Kerr modes with pair creation on an infinite three-leg ladder

The a are boson annihilation operators, with no limit on the numbers n = a†a. H is the sum of h over all shifts of the site numbers by multiples of 3. Enclose the ground-state energy per cell, e₀, for
  (a) h = a₁†²a₁² + a₂†²a₂² + a₃†²a₃² − (8a₁ + 8a₂ + 8a₃ + 4a₁a₂ + 3a₁a₄ + 4a₂a₃ + 3a₂a₅ + 3a₃a₆ + h.c.)
  (b) h = −8a₁†a₁ + 2a₂†a₂ − 8a₃†a₃ + a₁†²a₁² + a₂†²a₂² + a₃†²a₃² − (4a₁ + 4a₂ + 4a₃ + 3a₁a₂ + 3a₁a₄ + 3a₂a₃ + 4a₂a₅ + 3a₃a₆ + h.c.)
  (c) h = 4a₁†a₁ − 8a₂†a₂ + 4a₃†a₃ + 2a₁†²a₁² + a₂†²a₂² + 2a₃†²a₃² − (3a₁ + 2a₂ + 3a₃ + a₁a₂ + 4a₁a₄ + a₂a₃ + 4a₂a₅ + 4a₃a₆ + h.c.)
  (d) h = −4a₁†a₁ − 4a₃†a₃ + a₁†²a₁² + 2a₂†²a₂² + a₃†²a₃² − (8a₁ + 6a₂ + 8a₃ + 4a₁a₂ + 2a₁a₄ + 4a₂a₃ + 4a₂a₅ + 2a₃a₆ + h.c.)

Bounds are rounded outwards (lower ones down, upper ones up). Percentages come from the rounded numbers as printed.

(a) With |A|² = A†A, put each term that changes the n's into a square:
  (1/5)|5a₁ − 4a₂†|² = 16/5 + 5a₁†a₁ + (16/5)a₂†a₂ − (4a₁a₂ + h.c.)
  3|a₁ − a₄†|² = 3 + 3a₁†a₁ + 3a₄†a₄ − (3a₁a₄ + h.c.)
  4|a₂ − a₃†|² = 4 + 4a₂†a₂ + 4a₃†a₃ − (4a₂a₃ + h.c.)
  3|a₂ − a₅†|² = 3 + 3a₂†a₂ + 3a₅†a₅ − (3a₂a₅ + h.c.)
  3|a₃ − a₆†|² = 3 + 3a₃†a₃ + 3a₆†a₆ − (3a₃a₆ + h.c.)
  (8/3)|−3 + a₁|² = 24 + (8/3)a₁†a₁ − (8a₁ + h.c.)
  (8/3)|−3 + a₂|² = 24 + (8/3)a₂†a₂ − (8a₂ + h.c.)
  (8/3)|−3 + a₃|² = 24 + (8/3)a₃†a₃ − (8a₃ + h.c.)
Since a†²a² = n(n − 1), what is left, up to shifts, is −441/5 and a function of each whole number n:
  n₁(n₁ − 1) − (41/3)n₁ ≥ −161/3, at n₁ = 7
  n₂(n₂ − 1) − (238/15)n₂ ≥ −1064/15, at n₂ = 8
  n₃(n₃ − 1) − (38/3)n₃ ≥ −140/3, at n₃ = 7
The squares are nonnegative, so adding all this gives e₀ ≥ −3892/15 ≥ −259.4667.

For an upper bound, take coherent states with α = (2.5, 3, 2.5) in every cell, which replace each a and a† by its α. Then ⟨h⟩ = 39.0625 + 81 + 39.0625 − 16·2.5 − 16·3 − 16·2.5 − 8·7.5 − 6·6.25 − 8·7.5 − 6·9 − 6·6.25 = −217.875.

Hence −259.4667 ≤ e₀ ≤ −217.875, a gap of 19% of the trial energy's depth below the vacuum (at 0).

(b) Take
  3|a₁ − a₂†|² = 3 + 3a₁†a₁ + 3a₂†a₂ − (3a₁a₂ + h.c.)
  3|a₁ − a₄†|² = 3 + 3a₁†a₁ + 3a₄†a₄ − (3a₁a₄ + h.c.)
  (3/20)|5a₂ − 4a₃†|² = 12/5 + (15/4)a₂†a₂ + (12/5)a₃†a₃ − (3a₂a₃ + h.c.)
  4|a₂ − a₅†|² = 4 + 4a₂†a₂ + 4a₅†a₅ − (4a₂a₅ + h.c.)
  3|a₃ − a₆†|² = 3 + 3a₃†a₃ + 3a₆†a₆ − (3a₃a₆ + h.c.)
  (4/3)|−3 + a₁|² = 12 + (4/3)a₁†a₁ − (4a₁ + h.c.)
  (4/3)|−3 + a₂|² = 12 + (4/3)a₂†a₂ − (4a₂ + h.c.)
  (4/3)|−3 + a₃|² = 12 + (4/3)a₃†a₃ − (4a₃ + h.c.)
What is left, up to shifts, is −257/5 and
  n₁(n₁ − 1) − (55/3)n₁ ≥ −280/3, at n₁ = 10
  n₂(n₂ − 1) − (169/12)n₂ ≥ −170/3, at n₂ = 8
  n₃(n₃ − 1) − (266/15)n₃ ≥ −438/5, at n₃ = 9
So e₀ ≥ −289.

For an upper bound, take coherent states with α = (3, 2.5, 3) in every cell. Then ⟨h⟩ = −8·9 + 2·6.25 − 8·9 + 81 + 39.0625 + 81 − 8·3 − 8·2.5 − 8·3 − 6·7.5 − 6·9 − 6·7.5 − 8·6.25 − 6·9 = −246.4375.

Hence −289 ≤ e₀ ≤ −246.4375, a gap of 17% of the trial energy's depth below the vacuum (at 0).

(c) Take
  (1/2)|2a₁ − a₂†|² = 1/2 + 2a₁†a₁ + (1/2)a₂†a₂ − (a₁a₂ + h.c.)
  4|a₁ − a₄†|² = 4 + 4a₁†a₁ + 4a₄†a₄ − (4a₁a₄ + h.c.)
  (1/6)|2a₂ − 3a₃†|² = 3/2 + (2/3)a₂†a₂ + (3/2)a₃†a₃ − (a₂a₃ + h.c.)
  4|a₂ − a₅†|² = 4 + 4a₂†a₂ + 4a₅†a₅ − (4a₂a₅ + h.c.)
  (1/3)|4a₃ − 3a₆†|² = 3 + (16/3)a₃†a₃ + 3a₆†a₆ − (4a₃a₆ + h.c.)
  (1/2)|−3 + 2a₁|² = 9/2 + 2a₁†a₁ − (3a₁ + h.c.)
  (2/3)|−3 + a₂|² = 6 + (2/3)a₂†a₂ − (2a₂ + h.c.)
  (1/2)|−3 + 2a₃|² = 9/2 + 2a₃†a₃ − (3a₃ + h.c.)
What is left, up to shifts, is −28 and
  2n₁(n₁ − 1) − 8n₁ ≥ −12, at n₁ = 2
  n₂(n₂ − 1) − (107/6)n₂ ≥ −177/2, at n₂ = 9
  2n₃(n₃ − 1) − (47/6)n₃ ≥ −35/3, at n₃ = 2
So e₀ ≥ −841/6 ≥ −140.1667.

For an upper bound, take coherent states with α = (1.5, 3, 1.5) in every cell. Then ⟨h⟩ = 4·2.25 − 8·9 + 4·2.25 + 2·5.0625 + 81 + 2·5.0625 − 6·1.5 − 4·3 − 6·1.5 − 2·4.5 − 8·2.25 − 2·4.5 − 8·9 − 8·2.25 = −108.75.

Hence −140.1667 ≤ e₀ ≤ −108.75, a gap of 29% of the trial energy's depth below the vacuum (at 0).

(d) Take
  4|a₁ − a₂†|² = 4 + 4a₁†a₁ + 4a₂†a₂ − (4a₁a₂ + h.c.)
  2|a₁ − a₄†|² = 2 + 2a₁†a₁ + 2a₄†a₄ − (2a₁a₄ + h.c.)
  (1/5)|5a₂ − 4a₃†|² = 16/5 + 5a₂†a₂ + (16/5)a₃†a₃ − (4a₂a₃ + h.c.)
  4|a₂ − a₅†|² = 4 + 4a₂†a₂ + 4a₅†a₅ − (4a₂a₅ + h.c.)
  2|a₃ − a₆†|² = 2 + 2a₃†a₃ + 2a₆†a₆ − (2a₃a₆ + h.c.)
  (8/3)|−3 + a₁|² = 24 + (8/3)a₁†a₁ − (8a₁ + h.c.)
  3|−2 + a₂|² = 12 + 3a₂†a₂ − (6a₂ + h.c.)
  (8/3)|−3 + a₃|² = 24 + (8/3)a₃†a₃ − (8a₃ + h.c.)
What is left, up to shifts, is −376/5 and
  n₁(n₁ − 1) − (44/3)n₁ ≥ −184/3, at n₁ = 8
  2n₂(n₂ − 1) − 20n₂ ≥ −60, at n₂ = 5
  n₃(n₃ − 1) − (208/15)n₃ ≥ −826/15, at n₃ = 7
So e₀ ≥ −1258/5 = −251.6.

For an upper bound, take coherent states with α = (2.6, 2.2, 2.6) in every cell. Then ⟨h⟩ = −4·6.76 − 4·6.76 + 45.6976 + 2·23.4256 + 45.6976 − 16·2.6 − 12·2.2 − 16·2.6 − 8·5.72 − 4·6.76 − 8·5.72 − 8·4.84 − 4·6.76 = −209.7536.

Hence −251.6 ≤ e₀ ≤ −209.7536, a gap of 20% of the trial energy's depth below the vacuum (at 0).